# Second-order perturbation theory made rigorous with dressed annihilators: one C–H σ bond and one lone pair of the molecule N=CCF

The molecule C₂H₄FN (SMILES N=CCF, with its heavy atoms numbered from the left). Bond lengths in Å: C3–H8 1.10. We keep 4 electrons in 3 localized RHF/6-31G orbitals, and freeze the other 28. Filled in the mean field: 1 = p(F), 2 = σ(C3–H8). Empty: 3 = σ*(C3–H8).

H = Σ h_pq E_pq + ½ Σ (pq|rs) (E_pq E_rs − δ_qr E_ps), where E_pq = a†_p↑ a_q↑ + a†_p↓ a_q↓. It is defined by these rounded integrals, in units of 10 millihartree, with h_pq = h_qp and (pq|rs) = (qp|rs) = (rs|pq). Any others are zero.
h11 = −213, h22 = −200, h33 = −111, h12 = −6, h13 = 2, h23 = −9
(11|11) = 90, (11|22) = 30, (11|33) = 30, (22|22) = 69, (22|33) = 64, (33|33) = 63
(13|13) = 1, (23|23) = 16
(11|13) = −5, (11|23) = 4, (22|12) = −1, (22|13) = 2, (33|12) = −1, (33|13) = 2, (33|23) = −1
(12|23) = 1, (13|23) = −1

Proved bounds are rounded outwards, and the gaps between them come from the printed numbers. Means, estimates and other approximate numbers below are rounded one at a time, so a list of them can miss its exact total in the last digit, and one that shows as zero may just be small.

The aim is to bound the lowest energy E of 4 electrons from below. The plan, which follows Hastings, is to square operators that annihilate the ground state to first order in the repulsion. Write E12 for E_pq with p = 1 and q = 2, n1 = E11, T12 = E12 + E21, a1 = a_1↑ and |A|² = A†A.

## Normal order about the mean field

The mean-field determinant Φ = |220⟩ has the energy −547, which is worked out below. Let i and j run over its filled orbitals and a and b over its empty ones, and count holes and excited electrons by x1 = 2 − n1, x2 = 2 − n2 and x3 = n3. Then
H = −547 + F + V + V† + W,
where V = ½ Σ (ia|jb) E_ai E_bj excites two electrons:
V = 0.5 E31² − E31E32 + 8 E32²
W is the rest of the repulsion, written with operators X_pq (p ≤ q) that give zero on Φ: the de-excitations E_ia, the T_ij and T_ab, and δn_p, which is n_p less its value in Φ. It is Σ (pq|rs) X_pq† X_rs, with a factor ½ on each term in which neither X is a de-excitation. That leaves a one-electron operator F. It is the Fock operator, measured from Φ,
63 x1 + 71 x2 + 60 x3 − 7 T12 − T23
less the self-repulsion that W gives to a single hole or excited electron, which is ½ Σ_k (ik|kj) or ½ Σ_c (ac|cb), summed over the orbitals on its own side:
F = 18 x1 + 36.5 x2 + 28.5 x3 − 7.5 T12 − T23

## A trial state

H is small enough to diagonalize numerically, so we use the ground state and its energy to choose a short trial state, allowing up to seven configurations and 26 determinants in all. For an upper bound, mix these configurations, where |220⟩ means a†_1↑ a†_1↓ a†_2↑ a†_2↓ acting on the vacuum, and so on:
φ1 = |220⟩
φ2 = |202⟩
The determinant |220⟩ has the energy −2·213 − 2·200 + 90 + 69 + 4·30 = −547. By the Slater–Condon rules, the lower triangle of ⟨φi|H + 547|φj⟩ is
φ1: 0
φ2: 16, 170
Take ψ = 10 φ1 − φ2. Then ⟨ψ|H + 547|ψ⟩ = −150 and ⟨ψ|ψ⟩ = 101, so E ≤ −547 − 150/101 ≤ −548.48.

For comparison, second-order perturbation theory lowers the energy by Σ (ia|jb)(2 (ia|jb) − (ib|ja))/(ε_a + ε_b − ε_i − ε_j). With the diagonal of the Fock matrix as ε, and one term for each set of orbitals, that is 1/246 + 2/254 + 256/262 ≈ 0.99. It is an estimate, and not a bound in either direction.

## Dropping the rest of the repulsion

W gives zero on Φ, so dropping it costs nothing at first order. But it has to be nonnegative, and the factor ½, or the rounding of the integrals, can spoil that. Here T12² has the coefficient 0, |E23|² has 16 and each of their cross terms 1, whose square is more than the product. Add a little of some |X|², and pay for that out of F, using |E_ia|² ≤ x_i + x_a, δn_p² ≤ 2 x_p, and T_pq² ≤ 2 x_p + 2 x_q for two filled or two empty orbitals. Where W has some to spare, it can give to F instead, because an integer q has q² ≥ ±q. We tune these amounts numerically for the best bound, together with the weights of the squares in the next section.

Since the δn add up to zero, δn3 can be eliminated, and an exact Cholesky factorization of the coefficients then shows that
W + 0.2 T12² + 0.2|E13|² − 1.8 δn2² ≥ 0.
The terms after W are at most 0.6 x1 − 1.4 x2 + 0.2 x3, which comes out of F.

## Dressing the annihilators

To first order the ground state is (1 − ½ Σ t_iajb E_ai E_bj) Φ, for some amplitudes t. To that order it is annihilated by a_a + θ_a and by a_i† + θ_i, where
θ_a = Σ t_iajb a_i E_bj (summed over i, j, b) and θ_i = −Σ t_iajb a_a† E_bj (summed over a, j, b).
Square each of these with a weight w_p, and add its partner w_p |θ_p†|², and the same for spin down. The squares contain w_p x_p, which comes out of F. Their cross terms add up to exactly V + V† if
t_iajb = (ia|jb)/(w_i + w_a + w_j + w_b).
What remains is the anticommutator w_p (θ†θ + θθ†), in which the partner has cancelled the terms with six fermion operators. To bound it, expand θ = Σ c_m m, where each m is a different product of three operators that create holes or excited electrons. Each m†m + mm† is at most 1. If m and m′ have no factor in common, m† anticommutes with m′. If they share one or two factors, their cross terms are at most ½ |c c′| or |c c′| times the number of holes and excited electrons in the spin orbitals that they don't share.

The constants add up to the second-order formula with w_a in place of ε_a and −w_i in place of ε_i, so the weights should be as large as F allows. Its coefficients of x, after paying for W, are (17.4, 37.9, 28.3). There are as many holes as excited electrons, so a chemical potential can move any amount from one side to the other. Only the sums w_i + w_a matter, and the tightest limit is about w1 + w3 ≤ 45.7. It can be worth exceeding a limit, but then the leftover one-electron operator goes negative, and that is paid for below. To avoid that, some must also be kept back for the cross terms, and a term b T_pq between two filled or two empty orbitals needs the amounts kept back from them to have a product of about b² or more. We alternate between tuning and adjusting what is kept back for the cross terms, and stop after three adjustments. Tuning the weights numerically, together with the changes to W, gives
w1 = 8.3, w2 = 48, w3 = 8.3
The second-order formula then gives 1/33.2 + 2/72.9 + 256/112.6 ≈ 2.33.
With Σ for the sum over the two spins, and rounding up,
θ1 = −(1/33.2) a3†E31 + (1/72.9) a3†E32
8.3 Σ (θ1†θ1 + θ1θ1†) ≤ 0.02 + 0.01 x1 + 0.01 x2
θ2 = (1/72.9) a3†E31 − (16/112.6) a3†E32
48 Σ (θ2†θ2 + θ2θ2†) ≤ 1.96 + 0.1 x1 + 0.1 x2
θ3 = (1/33.2) a1E31 − (1/72.9) a1E32 − (1/72.9) a2E31 + (16/112.6) a2E32
8.3 Σ (θ3†θ3 + θ3θ3†) ≤ 0.36 + 0.08 x1 + 0.08 x2

Subtracting all this leaves the one-electron operator
8.91 x1 − 10.29 x2 + 20 x3 − 7.5 T12 − T23
It is zero in Φ. Filling the lowest eigenvectors of its matrix, with their eigenvalues bounded in exact arithmetic, shows that it is never below −0.26. Hence
E ≥ −547 − 0.02 − 1.96 − 0.36 − 0.26 = −549.6

The lower bound is at most 1.12 below the upper bound. Evaluating each nonnegative part in ψ shows where that slack lies.

| part | slack |
| --- | --- |
| the squares of the dressed operators | 0.25 |
| their partners | 0.02 |
| the bounds on the anticommutators | 0.01 |
| the dropped W, and the bounds on the terms added to it | 0.37 |
| the leftover one-electron operator | 0.45 |
| rounding of the total and of the rows above | 0.02 |

## Dressing the de-excitations too

The squares would vanish on the ground state, to first order, if their amplitudes were right. But moving the pair from 2 to 3 has t ≈ 0.14, against 0.10 in ψ, because its denominator is too small. The dropped W contains (ia|ia) |E_ia|², which repels the state in which both electrons have moved from i to a. So keep a part k |E_ia|² back from W, and dress it as well. Between the occupations (2, 0) and (0, 2) of i and a, |E_ia|² + t (E_ai² + E_ia²) + 2t² is at least the square 2 (t, 1)ᵀ(t, 1), and elsewhere it is nonnegative. That adds 2k to the denominator D = 2 w_i + 2 w_a of this one amplitude. If all of K = (ia|ia) could be kept, the gain would be K²/D − K²/(D + 2K).

| i → a | K | D | estimated gain |
| --- | --- | --- | --- |
| 1 → 3 | 1 | 33.2 | 0.00 |
| 2 → 3 | 16 | 112.6 | 0.50 |

But the more is kept, the more it costs to keep the rest of W nonnegative. In this step we consider only the de-excitations whose estimated gains are over 8% of the largest, and at most the first four of those. Try it for 2 → 3. Tuning everything again gives k = 12.6 for 2 → 3.

Since the δn add up to zero, δn3 can be eliminated, and an exact Cholesky factorization of the coefficients then shows that
W − 12.6|E23|² + 0.7 T12² + 0.2|E13|² − 0.5 δn1² − δn3² − 0.5(δn2 + δn3)² ≥ 0.
Use (δn2 + δn3)² ≥ −x2 + x3. Apart from those kept back, the terms after W are at most 1.1 x1 + 1.9 x2 − 1.3 x3, which comes out of F.

The weights from the same tuning are
w1 = 9.6, w2 = 44, w3 = 9.6
for which the second-order formula gives 1/38.4 + 2/72.8 + 256/132.4 ≈ 1.99.
With the new denominators in the θ,
9.6 Σ (θ1†θ1 + θ1θ1†) ≤ 0.02 + 0.01 x1 + 0.01 x2
44 Σ (θ2†θ2 + θ2θ2†) ≤ 1.31 + 0.08 x1 + 0.08 x2
9.6 Σ (θ3†θ3 + θ3θ3†) ≤ 0.31 + 0.08 x1 + 0.08 x2
12.6 (|E23|² + (16/132.4)(E32² + E23²)) ≥ −0.37

Subtracting all this leaves the one-electron operator
7.13 x1 − 9.57 x2 + 20.2 x3 − 7.5 T12 − T23
It is zero in Φ. Filling the lowest eigenvectors of its matrix, with their eigenvalues bounded in exact arithmetic, shows that it is never below −0.24. Hence
E ≥ −547 − 0.02 − 1.31 − 0.31 − 0.37 − 0.24 = −549.25

The lower bound is at most 0.77 below the upper bound. Evaluating each nonnegative part in ψ shows where that slack lies.

| part | slack |
| --- | --- |
| the squares of the dressed operators | 0.10 |
| their partners | 0.02 |
| the bounds on the anticommutators | 0.02 |
| the dressed E23 | 0.02 |
| the dropped W, and the bounds on the terms added to it | 0.16 |
| the leftover one-electron operator | 0.45 |

## Result

So −549.25 ≤ E ≤ −548.48 is proved for this Hamiltonian. The window is 0.77 wide (about 7.7 millihartree), against the 1.48 by which the upper bound lies below the mean-field determinant. Diagonalizing in floating point gives E ≈ −548.54, which isn't part of the proof.

# The same method for one C–H σ bond and one lone pair of the molecule N=CCF with its C3–H7 and C3–H8 bonds stretched to 1.85 Å

The molecule C₂H₄FN (SMILES N=CCF, with its heavy atoms numbered from the left), with its C3–H7 and C3–H8 bonds stretched from 1.10 to 1.85 Å. We keep 4 electrons in 3 localized RHF/6-31G orbitals, and freeze the other 28. Filled in the mean field: 1 = p(F), 2 = σ(C3–H8). Empty: 3 = σ*(C3–H8).

H = Σ h_pq E_pq + ½ Σ (pq|rs) (E_pq E_rs − δ_qr E_ps), where E_pq = a†_p↑ a_q↑ + a†_p↓ a_q↓. It is defined by these rounded integrals, in units of 10 millihartree, with h_pq = h_qp and (pq|rs) = (qp|rs) = (rs|pq). Any others are zero.
h11 = −207, h22 = −151, h33 = −124, h12 = −6, h13 = 5, h23 = −14
(11|11) = 88, (11|22) = 26, (11|33) = 29, (22|22) = 50, (22|33) = 49, (33|33) = 52
(13|13) = 1, (23|23) = 16
(11|13) = −8, (11|23) = 6, (22|13) = 2, (22|23) = 1, (33|13) = 2
(12|23) = 2, (13|23) = −1

The aim is to bound the lowest energy E of 4 electrons from below.

## Normal order about the mean field

The mean-field determinant Φ = |220⟩ has the energy −474, which is worked out below. Let i and j run over its filled orbitals and a and b over its empty ones, and count holes and excited electrons by x1 = 2 − n1, x2 = 2 − n2 and x3 = n3. Then
H = −474 + F + V + V† + W,
where V = ½ Σ (ia|jb) E_ai E_bj excites two electrons:
V = 0.5 E31² − E31E32 + 8 E32²
W is the rest of the repulsion, written with operators X_pq (p ≤ q) that give zero on Φ: the de-excitations E_ia, the T_ij and T_ab, and δn_p, which is n_p less its value in Φ. That leaves a one-electron operator F. It is the Fock operator, measured from Φ,
67 x1 + 49 x2 + 15 x3 − 6 T12 − T13 − T23
less the self-repulsion that W gives to a single hole or excited electron, which is ½ Σ_k (ik|kj) or ½ Σ_c (ac|cb), summed over the orbitals on its own side:
F = 23 x1 + 24 x2 − 11 x3 − 6 T12 − T13 − T23

## A trial state

H is small enough to diagonalize numerically, so we use the ground state and its energy to choose a short trial state, allowing up to seven configurations and 26 determinants in all. For an upper bound, mix these configurations, where |↑↓2⟩ means a†_1↑ a†_2↓ a†_3↑ a†_3↓ acting on the vacuum, and so on:
φ1 = |220⟩
φ2 = |202⟩
φ3 = |↑↓2⟩ − |↓↑2⟩
The determinant |220⟩ has the energy −2·207 − 2·151 + 88 + 50 + 4·26 = −474. By the Slater–Condon rules, the lower triangle of ⟨φi|H + 474|φj⟩ is
φ1: 0
φ2: 16, 66
φ3: 2, −10, 170
Take ψ = 50 φ1 − 12 φ2 − φ3. Then ⟨ψ|H + 474|ψ⟩ = −9966 and ⟨ψ|ψ⟩ = 2646, so E ≤ −474 − 9966/2646 ≤ −477.76.

For comparison, second-order perturbation theory lowers the energy by Σ (ia|jb)(2 (ia|jb) − (ib|ja))/(ε_a + ε_b − ε_i − ε_j). With the diagonal of the Fock matrix as ε, and one term for each set of orbitals, that is 1/164 + 2/146 + 256/128 ≈ 2.02.

## Dropping the rest of the repulsion

W gives zero on Φ, so dropping it costs nothing at first order. But it has to be nonnegative, and the factor ½, or the rounding of the integrals, can spoil that. Here δn1² has the coefficient 44, |E13|² has 1 and each of their cross terms −8, whose square is more than the product. Add a little of some |X|², and pay for that out of F, using |E_ia|² ≤ x_i + x_a, δn_p² ≤ 2 x_p, and T_pq² ≤ 2 x_p + 2 x_q for two filled or two empty orbitals. Where W has some to spare, it can give to F instead, because an integer q has q² ≥ ±q.

Since the δn add up to zero, δn3 can be eliminated, and an exact Cholesky factorization of the coefficients then shows that
W + 0.5 T12² + 2.3|E13|² − 4 δn1² − 1.6 δn2² − 4(δn2 + δn3)² ≥ 0.
Use (δn2 + δn3)² ≥ −x2 + x3. The terms after W are at most −0.7 x1 + 3.4 x2 − 1.7 x3, which comes out of F.

## Dressing the annihilators

The constants add up to the second-order formula with w_a in place of ε_a and −w_i in place of ε_i, so the weights should be as large as F allows. Its coefficients of x, after paying for W, are (23.7, 20.6, −9.3). Only the sums w_i + w_a matter, and the tightest limit is about w2 + w3 ≤ 11.3. It can be worth exceeding a limit, but then the leftover one-electron operator goes negative, and that is paid for below. Tuning the weights numerically, together with the changes to W, gives
w1 = 0.7, w2 = 8.3, w3 = 0.7
The second-order formula then gives 1/2.8 + 2/10.4 + 256/18 ≈ 14.77.
With Σ for the sum over the two spins, and rounding up,
θ1 = −(1/2.8) a3†E31 + (1/10.4) a3†E32
0.7 Σ (θ1†θ1 + θ1θ1†) ≤ 0.2 + 0.03 x1 + 0.03 x2
θ2 = (1/10.4) a3†E31 − (16/18) a3†E32
8.3 Σ (θ2†θ2 + θ2θ2†) ≤ 13.27 + 0.71 x1 + 0.71 x2
θ3 = (1/2.8) a1E31 − (1/10.4) a1E32 − (1/10.4) a2E31 + (16/18) a2E32
0.7 Σ (θ3†θ3 + θ3θ3†) ≤ 1.32 + 0.4 x1 + 0.4 x2

Subtracting all this leaves the one-electron operator
21.86 x1 + 11.16 x2 − 10 x3 − 6 T12 − T13 − T23
It is zero in Φ. Filling the lowest eigenvectors of its matrix, with their eigenvalues bounded in exact arithmetic, shows that it is never below −3.38. Hence
E ≥ −474 − 0.2 − 13.27 − 1.32 − 3.38 = −492.17

The lower bound is at most 14.41 below the upper bound.

| part | slack |
| --- | --- |
| the squares of the dressed operators | 7.61 |
| their partners | 0.80 |
| the bounds on the anticommutators | 0.16 |
| the dropped W, and the bounds on the terms added to it | 2.42 |
| the leftover one-electron operator | 3.41 |
| rounding of the total and of the rows above | 0.01 |

## Dressing the de-excitations too

The squares would vanish on the ground state, to first order, if their amplitudes were right. But moving the pair from 2 to 3 has t ≈ 0.89, against 0.24 in ψ, because its denominator is too small. So keep a part k |E_ia|² back from W, and dress it as well.

| i → a | K | D | estimated gain |
| --- | --- | --- | --- |
| 1 → 3 | 1 | 2.8 | 0.15 |
| 2 → 3 | 16 | 18 | 9.10 |

Try it for 2 → 3. Tuning everything again gives k = 9.5 for 2 → 3.

Since the δn add up to zero, δn3 can be eliminated, and an exact Cholesky factorization of the coefficients then shows that
W − 9.5|E23|² + 1.2 T12² + 2.5|E13|² − 3.3 δn1² − δn2² − 3.3(δn2 + δn3)² ≥ 0.
Use (δn2 + δn3)² ≥ −x2 + x3. Apart from those kept back, the terms after W are at most 1.6 x1 + 4.7 x2 − 0.8 x3, which comes out of F.

The weights from the same tuning are
w1 = 0.8, w2 = 3.3, w3 = 0.8
for which the second-order formula gives 1/3.2 + 2/5.7 + 256/27.2 ≈ 10.08.
With the new denominators in the θ,
0.8 Σ (θ1†θ1 + θ1θ1†) ≤ 0.21 + 0.05 x1 + 0.05 x2
3.3 Σ (θ2†θ2 + θ2θ2†) ≤ 2.49 + 0.35 x1 + 0.35 x2
0.8 Σ (θ3†θ3 + θ3θ3†) ≤ 0.81 + 0.43 x1 + 0.43 x2
9.5 (|E23|² + (16/27.2)(E32² + E23²)) ≥ −6.58

Subtracting all this leaves the one-electron operator
19.77 x1 + 15.17 x2 − 11 x3 − 6 T12 − T13 − T23
It is zero in Φ. Filling the lowest eigenvectors of its matrix, with their eigenvalues bounded in exact arithmetic, shows that it is never below −0.66. Hence
E ≥ −474 − 0.21 − 2.49 − 0.81 − 6.58 − 0.66 = −484.75

The lower bound is at most 6.99 below the upper bound.

| part | slack |
| --- | --- |
| the squares of the dressed operators | 1.50 |
| their partners | 0.17 |
| the bounds on the anticommutators | 0.13 |
| the dressed E23 | 2.55 |
| the dropped W, and the bounds on the terms added to it | 1.63 |
| the leftover one-electron operator | 1.01 |

## Result

So −484.75 ≤ E ≤ −477.76 is proved for this Hamiltonian. The window is 6.99 wide (about 70 millihartree), against the 3.76 by which the upper bound lies below the mean-field determinant. Diagonalizing in floating point gives E ≈ −477.81, which isn't part of the proof.